Choosing moments to bound the energy of a C₁₀H₁₀ hydrocarbon with one square in the Pariser–Parr–Pople model

The molecule is C₁₀H₁₀, with the SMILES C=CC=CC=C1C=CC1=C. Its 10 carbons, numbered in that order, have one π orbital each, and the 10 bonds are 1–2–…–10 and 6–9. The Hamiltonian is H = −Σ tᵢⱼhᵢⱼ + U Σ nᵢ↑nᵢ↓ + Σ Vᵢⱼ(nᵢ − 1)(nⱼ − 1), where hᵢⱼ = Σσ (c†ᵢσ cⱼσ + h.c.) hops along a bond. The hopping tᵢⱼ is 2.2 eV on 2–3, 4–5, 6–7, 6–9 and 8–9, and 2.6 eV on the other bonds, with U = 11.26 eV. The geometry is idealized as flat, with bonds of 1.4 Å, regular rings, radial bonds from the rings and 120° angles in the chains; 1–2–3–4, 2–3–4–5, 3–4–5–6 and 4–5–6–9 are trans. The last sum has each pair of atoms once. At r Å apart, Vᵢⱼ is Ohno's form U/√(1 + (Ur/14.4)²) rounded to 0.01 eV, which at the shortest distances gives 7.59 eV at 1.40 Å, 6.11 eV at 1.98 Å and 5.25 eV at 2.425 Å.

E₀ is the lowest energy of this finite lattice model with 10 π electrons. Which of nine families of constraints raise a lower bound on it most?

Bounds are rounded outwards (lower ones down, upper ones up). Unless stated otherwise, gaps and percentages come from the printed numbers.

The Hückel levels are ±5.390, ±4.138, ±2.729, ±1.781 and ±1.096 eV, so 10 free electrons close a shell below a gap of 2.192 eV, at a total of −30.27 eV. With the interaction, the best determinant found, which breaks spin symmetry with |n↑ − n↓| up to 0.18, gives E₀ ≤ −20.043 eV, and a Lanczos vector of spin 0 over 63,504 determinants gives E₀ ≤ −21.682 eV. Their difference, 1.639 eV, serves as the correlation energy.

A ground state makes the matrix ⟨A†B⟩ positive semidefinite for A, B in any list of operators, and has ⟨A†(Σnᵢ − 10)⟩ = 0, so the least ⟨H⟩ under these conditions is a lower bound. The first list has 1, cᵢσ, nᵢ, nᵢ↑nᵢ↓, cᵢ↑cᵢ↓, the spins Sᵢ and their adjoints. Averaging over spin rotations and particle–hole conjugation leaves 215 unknown moments, and the bound is −30.269 eV, which up to rounding is no better than dropping the interaction. No state has the optimal moments found. They make atom 9 empty, single and double with probabilities p₀ = 0.000, p₁ = 1.000 and p₂ = 0.000, for which Cauchy–Schwarz limits √(⟨h₆₉⟩² + ⟨h₈₉⟩² + ⟨h₉,₁₀⟩²) to √(8p₁)(√p₀ + √p₂) = 0.00, yet they have √(0.585² + 0.663² + 1.792²) = 2.00.

At atom 6 the equations of motion are
  [c₆↑, H] = −2.6c₅↑ − 2.2c₇↑ − 2.2c₉↑ + 11.26n₆↓c₆↑ + φc₆↑,
  [n₆↓c₆↑, H] = 11.26n₆↓c₆↑ + φn₆↓c₆↑ − 2.6(n₆↓c₅↑ − S⁻₆c₅↓ + c†₅↓c₆↑c₆↓) − 2.2(n₆↓c₇↑ − S⁻₆c₇↓ + c†₇↓c₆↑c₆↓) − 2.2(n₆↓c₉↑ − S⁻₆c₉↓ + c†₉↓c₆↑c₆↓),
where φ = 7.59(n₅ − 1) + 7.59(n₇ − 1) + 7.59(n₉ − 1) + 6.11(n₈ − 1) + … is the potential of the other atoms.
They suggest some of these nine candidates, each taken together with adjoints, spin-rotated images and i ↔ j:
- Hubbard operators: nᵢ↓cᵢ↑ on the 10 atoms
- bond hops: c†ᵢσ cⱼσ′ on the 10 bonds
- spin-dressed electrons: Sᶻᵢcⱼ↑ + S⁻ᵢcⱼ↓ on the 10 bonds
- pair-dressed holes: c†ⱼ↓cᵢ↑cᵢ↓ on the 10 bonds
- spin-3/2 operators: S⁺ᵢcⱼ↓ on the 10 bonds
- distant spin dressings: Sᶻᵢcₖ↑ + S⁻ᵢcₖ↓ on the 10 pairs i, k two bonds apart
- distant charge dressings: nᵢcₖ↑ on the 10 pairs i, k two bonds apart
- two-site density matrices: ρ ⪰ 0 on the 10 bonds
- stationarity conditions: ⟨[H, A†B]⟩ = 0, true of any eigenstate, for A and B of the form cᵢ↑ or nᵢ↓cᵢ↑

Each round tries every candidate left. The table gives the share of the remaining gap that it closes, and the best is kept. A row ends when its family is kept. We stop after six rounds. Figures for sets whose bounds aren't printed use unrounded values.

candidate | round 1 | round 2 | round 3 | round 4 | round 5 | round 6
Hubbard operators | 61% | 25%
bond hops | 82%
spin-dressed electrons | 0% | 24% | 18%
pair-dressed holes | 39% | 11% | 12% | 28%
spin-3/2 operators | 0% | 1% | 0% | 0.4% | 1% | 0.4%
distant spin dressings | 0% | 3% | 14% | 8% | 13% | 14%
distant charge dressings | 0% | <0.1% | 15% | 15% | 25%
two-site density matrices | 31% | 3% | 3% | 13% | 6% | 5%
stationarity conditions | 0% | 0% | 0% | 0% | 0% | 0%

round | added | moments | largest block | seconds for the kept set | E₀ ≥ | gap/correlation energy
1 | bond hops | 461 | 21 | 0.2 | −23.236 | 95%
2 | Hubbard operators | 526 | 21 | 0.3 | −22.841 | 71%
3 | spin-dressed electrons | 752 | 40 | 0.5 | −22.631 | 58%
4 | pair-dressed holes | 1110 | 60 | 1.2 | −22.366 | 42%
5 | distant charge dressings | 1632 | 80 | 2.6 | −22.195 | 31%
6 | distant spin dressings | 2324 | 100 | 8.1 | −22.125 | 27%

The spin-dressed electrons work together with the bond hops: they raise the bound by under 0.001 eV in round 1, but by 0.379 eV in round 2. Once the bond hops are in, the gain from Hubbard operators falls from 5.274 eV to 0.395 eV. Leaving one family out of the final set multiplies its gap by 4.6 (bond hops), 1.58 (Hubbard operators), 1.57 (spin-dressed electrons), 1.67 (pair-dressed holes), 1.35 (distant charge dressings) and 1.16 (distant spin dressings).

Here are some uncertified moments of the optima found, beside the trial state's. Some spin correlations are left out.

moment | round 1 | round 2 | round 6 | trial state
⟨n₁↑n₁↓⟩ | 0.155 | 0.153 | 0.161 | 0.163
⟨n₂↑n₂↓⟩ | 0.179 | 0.180 | 0.182 | 0.182
⟨n₃↑n₃↓⟩ | 0.172 | 0.171 | 0.180 | 0.179
⟨n₄↑n₄↓⟩ | 0.177 | 0.178 | 0.185 | 0.181
⟨n₅↑n₅↓⟩ | 0.169 | 0.173 | 0.188 | 0.180
⟨n₆↑n₆↓⟩ | 0.175 | 0.188 | 0.196 | 0.186
⟨n₇↑n₇↓⟩ | 0.127 | 0.153 | 0.179 | 0.176
⟨h₁₂⟩ | 1.698 | 1.694 | 1.734 | 1.765
⟨h₂₃⟩ | 0.809 | 0.809 | 0.726 | 0.670
⟨h₃₄⟩ | 1.554 | 1.548 | 1.607 | 1.650
⟨h₄₅⟩ | 0.913 | 0.902 | 0.800 | 0.715
⟨h₅₆⟩ | 1.475 | 1.482 | 1.554 | 1.612
⟨h₆₇⟩ | 0.868 | 0.781 | 0.673 | 0.601
⟨h₆₉⟩ | 0.759 | 0.644 | 0.609 | 0.494
⟨S₁·S₂⟩ | – | – | −0.432 | −0.443
⟨S₂·S₃⟩ | – | – | −0.093 | −0.075
⟨S₃·S₄⟩ | – | – | −0.374 | −0.390
⟨S₄·S₅⟩ | – | – | −0.110 | −0.085
⟨S₅·S₆⟩ | – | – | −0.343 | −0.373
⟨S₆·S₇⟩ | – | – | −0.079 | −0.063

With the multipliers checked in interval arithmetic, the families kept give −22.125 ≤ E₀ ≤ −21.682 eV.